Weighted cluster bounds for the Hubbard model on the dice lattice at n = 2/3

Spin-½ electrons move on an infinite two-dimensional lattice with sites A, B and C in each cell. Each cell's bonds, with the far end's cell offset in brackets, are A–B, B–A(1,0), C–A(1,0), B–A(0,1), C–A(0,1), C–A(1,1). Coordination numbers are 6 for A, and 3 for B and C.

  H = −Σ_bonds t T_ij + Σ_sites U d_i,

with T_ij = Σ_σ (c†_iσ c_jσ + h.c.), n_i = n_i↑ + n_i↓ and d_i = n_i↑ n_i↓. Here t = 1 and U = 8. There are n = 2/3 electrons per site, or 2 per cell, and e is the ground-state energy per site. How well do clusters of 2 to 8 sites, and stars, bound e from below?

Bounds are rounded outwards (lower ones down, upper ones up), and levels are rounded down unless marked “about”. Unless stated otherwise, gaps and percentages come from the printed numbers.

Single bonds. Sharing each site's terms equally among its bonds writes H − μ Σ n_i, with μ = −1.2, as a sum of two-site operators h.
  6 per cell (1 = A, 2 = B): h = −T_12 + (4/3) d_1 + (8/3) d_2 + 0.2 n_1 + 0.4 n_2. Its covalent and two ionic singlets form [[0.6, −√2, −√2], [−√2, 26/15, 0], [−√2, 0, 52/15]]. With N = 0 to 4 electrons the lowest levels are 0, 0.3 − 0.1√101 ≥ −0.7050, −0.7014, 2.9 − (1/30)√1429 ≥ 1.6399 and 5.2.
A cell has ⟨Σ n_i⟩ = 2, so e ≥ [6 × (−0.705) − 1.2 × 2]/3 = −2.2100.

Stars. Give each site its own terms, with μ = 0.5, and half of each of its bonds. Its neighbours then enter through a single orbital 2, with hopping ½√(Σt²).
  A: Σt² = 6 × 1², so h = −√1.5 T_12 + 8 d_1 − 0.5 n_1, with lowest levels 0, −1.5, −2.1938, 3.25 − 0.25√249 ≥ −0.6950 and 7 for N = 0 to 4.
  B and C: Σt² = 3 × 1², so h = −√0.75 T_12 + 8 d_1 − 0.5 n_1, with lowest levels 0, −0.25 − 0.25√13 ≥ −1.1514, −1.6075, 3.25 − 0.25√237 ≥ −0.5988 and 7 for N = 0 to 4.
So e ≥ [−2.1938 + 2 × (−1.6075) + 0.5 × 2]/3 = −1.4696.

Upper bounds come from trial states. Uncorrelated sites, filled at random so as to minimize just the on-site terms, have energy 0. A Hartree–Fock state (local spins up to 0.35, hardly any net spin) gives e ≤ −0.8538. Separate strips holding 5/6 of the bonds, in matrix-product states of bond dimension 120, give e ≤ −0.8947. A gap is the distance from a lower bound to −0.8947, relative to the energy 0.8947 gained over the uncorrelated sites.

Anderson's clusters. Averaging a ground state over the lattice's symmetries keeps its energy and gives equivalent terms equal means. The equivalent sites are B ~ C. So if a cluster operator h has the same total coefficient, for each type of term, as one cell of H − μ Σ n_i, then 3e − 2μ = ⟨h⟩, which is at least the lowest level λ of h over all sectors of particle number and Sᶻ. Each bound has its own best μ, and a cluster's means refer to a mixture of the lowest states of h with the right density. The table gives the lower bound on e when each total is shared equally, and when the shares are optimized. Sites are named by position, so B10 is site B of cell (1,0).
row | sites | shape | bonds | largest sector | equal weights | optimized | gap | seconds
(a) | B00 C00 A01 | path | 2 | 9 | −2.1654 | −2.1654 | 142% | <0.1
(b) | A00 B00 A01 | path | 2 | 9 | −2.0841 | −2.0841 | 133% | <0.1
(c) | B00 C00 A01 A10 | 4-ring | 4 | 36 | −1.5067 | −1.5067 | 68% | <0.1
(d) | A00 B00 A01 A10 | star | 3 | 36 | −1.6660 | −1.6660 | 86% | <0.1
(e) | B00 C00 A01 B01 A10 | 4-ring, one dangling site | 5 | 100 | −1.5413 | −1.4798 | 65% | 0.2
(f) | A00 B00 C00 A01 A10 | 4-ring, one dangling site | 5 | 100 | −1.5202 | −1.4749 | 65% | 0.2
(g) | B00 C00 A01 B01 A10 A11 | two 4-rings | 7 | 400 | −1.4527 | −1.3860 | 55% | 0.5
(h) | A00 B00 C00 A01 A10 A11 | 4-ring, two dangling sites | 6 | 400 | −1.5213 | −1.4451 | 62% | 0.3
(i) | B00 C00 A01 B01 A10 B10 A11 | three 4-rings | 9 | 1225 | −1.3166 | −1.3004 | 45% | 1
(j) | A00 B00 C00 A01 B01 A10 A11 | two 4-rings, one dangling site | 8 | 1225 | −1.4322 | −1.3678 | 53% | 3
(k) | B00 C00 A01 B01 C01 A10 B10 A11 | three 4-rings, one dangling site | 10 | 4900 | −1.3460 | −1.2930 | 45% | 13
(l) | A00 B00 C00 A01 B01 A02 A10 A11 | two 4-rings, two dangling sites | 9 | 4900 | −1.4245 | −1.3541 | 51% | 12
With equal weights (e), (f), (h), (k) and (l) each lose to some smaller cluster. Optimized, (i) with 7 sites beats every equal-weight row.

Number the sites as listed, from 1. Row (e) has bonds 13 15 23 25 34. Its optimized weights, at μ = 1.2, round to
  h = −3.01(T_13 + T_23)/2 − 2.29(T_15 + T_25)/2 − 0.7 T_34 + 5.3 d_3 + 2.7 d_5 + 14.74(d_1 + d_2)/2 + 1.26 d_4 − 0.73 n_3 − 0.47 n_5 − 2.29(n_1 + n_2)/2 − 0.11 n_4.
With 0, 1, 2, … electrons the lowest levels are about 0.00, −3.62, −6.40, −6.839, −6.839, −6.65, −5.33, −2.76, 1.69, 8.78, 16.80. The proved minimum gives e ≥ [−6.8395 + 1.2 × 2]/3 ≥ −1.4799. A separate certificate, not shown, has less rounded coefficients, and its own minimum over all particle numbers gives −1.4798.

Row (f) has bonds 12 24 25 34 35. Its optimized weights, at μ = 1.15, round to
  h = −0.87 T_12 − 2.99(T_24 + T_25)/2 − 2.14(T_34 + T_35)/2 + 0.64 d_1 + 7.36(d_4 + d_5)/2 + 10.6 d_2 + 5.4 d_3 + 0.06 n_1 − 1.21(n_4 + n_5)/2 − 1.45 n_2 − 0.85 n_3.
The levels are about 0.00, −3.65, −6.31, −6.725, −6.725, −6.54, −5.51, −2.75, 1.11, 7.17, 17.10. The proved minimum gives e ≥ [−6.7248 + 1.15 × 2]/3 ≥ −1.4750. A separate certificate with less rounded coefficients gives −1.4749.

Row (g) has bonds 13 15 23 25 26 34 46. Its optimized weights, at μ = 0.73, round to
  h = −1.83(T_13 + T_34)/2 − 1.07(T_15 + T_46)/2 − 1.19 T_23 − 1.91(T_25 + T_26)/2 + 5.11 d_3 + 2.89(d_5 + d_6)/2 + 6.67(d_1 + d_4)/2 + 9.33 d_2 − 0.69 n_3 − 0.04(n_5 + n_6)/2 − 0.46(n_1 + n_4)/2 − n_2.
The levels are about 0.00, −2.84, −4.85, −5.38, −5.618, −5.46, −5.15, −3.52, −1.39, 1.55, 5.04, 10.70, 19.62. The proved minimum gives e ≥ [−5.6183 + 0.73 × 2]/3 = −1.3861. A separate certificate with less rounded coefficients gives −1.3860.

Row (i) has bonds 13 15 23 25 27 34 47 56 67. In its certificate, at μ = 0.51, h is the sum over rows of the coefficient times the average of the operators.
operators | equal share | mean at equal shares (uncertified) | optimized coefficient, rounded
T_ij, total −6:
  T_13, T_15, T_34, T_47, T_56, T_67 | 2/3 | 0.79 | −3.54
  T_23, T_25, T_27 | 1/3 | 0.74 | −2.46
d_i on B and C, total 16:
  d_1, d_4, d_6 | 3/4 | 0.02 | 8.56
  d_2 | 1/4 | 0.02 | 7.44
n_i on B and C, total −1.02:
  n_1, n_4, n_6 | 3/4 | 0.69 | −0.23
  n_2 | 1/4 | 0.55 | −0.79
The terms that leave no choice add 8(d_3 + d_5 + d_7)/3 − 0.51(n_3 + n_5 + n_7)/3.
The levels are about 0.00, −2.22, −3.91, −4.43, −4.922, −4.921, −4.67, −4.08, −1.91, 0.42, 3.16, 6.32, 9.46, 13.82, 20.94. The proved minimum gives e ≥ [−4.9218 + 0.51 × 2]/3 = −1.3006. A separate certificate with less rounded coefficients gives −1.3004. Equal weights let ⟨n_1⟩ exceed ⟨n_2⟩ by 0.14, and the optimum brings both to about 0.65.

Reweighting (i) gains 0.0162, or 3.8% of its gap at equal weights. By the unrounded bounds of separate runs, reweighting only n_i gives 53% of that gain, only T_ij gives 10% and only d_i gives under 1%. Reweighting all but n_i gives 26%, all but T_ij gives 76% and all but d_i gives 53%.

The gap 0.4057 of (i) splits among the terms of H by the difference of their uncertified means:
term | coefficient per site | mean in the bound | in the best trial state | part of the gap
T_ij | −2 | 0.76142 | 0.51417 | 0.495
d_i on A | 8/3 | 0.04735 | 0.03066 | −0.045
d_i on B and C | 16/3 | 0.01804 | 0.00971 | −0.044

Result: −1.2930 ≤ e ≤ −0.8947, a gap of 45%. The lower bound comes from row (k), by a separate certificate that is not shown. The best mean-field energy found, −0.8538, is too high by 0.0409 to 0.4392.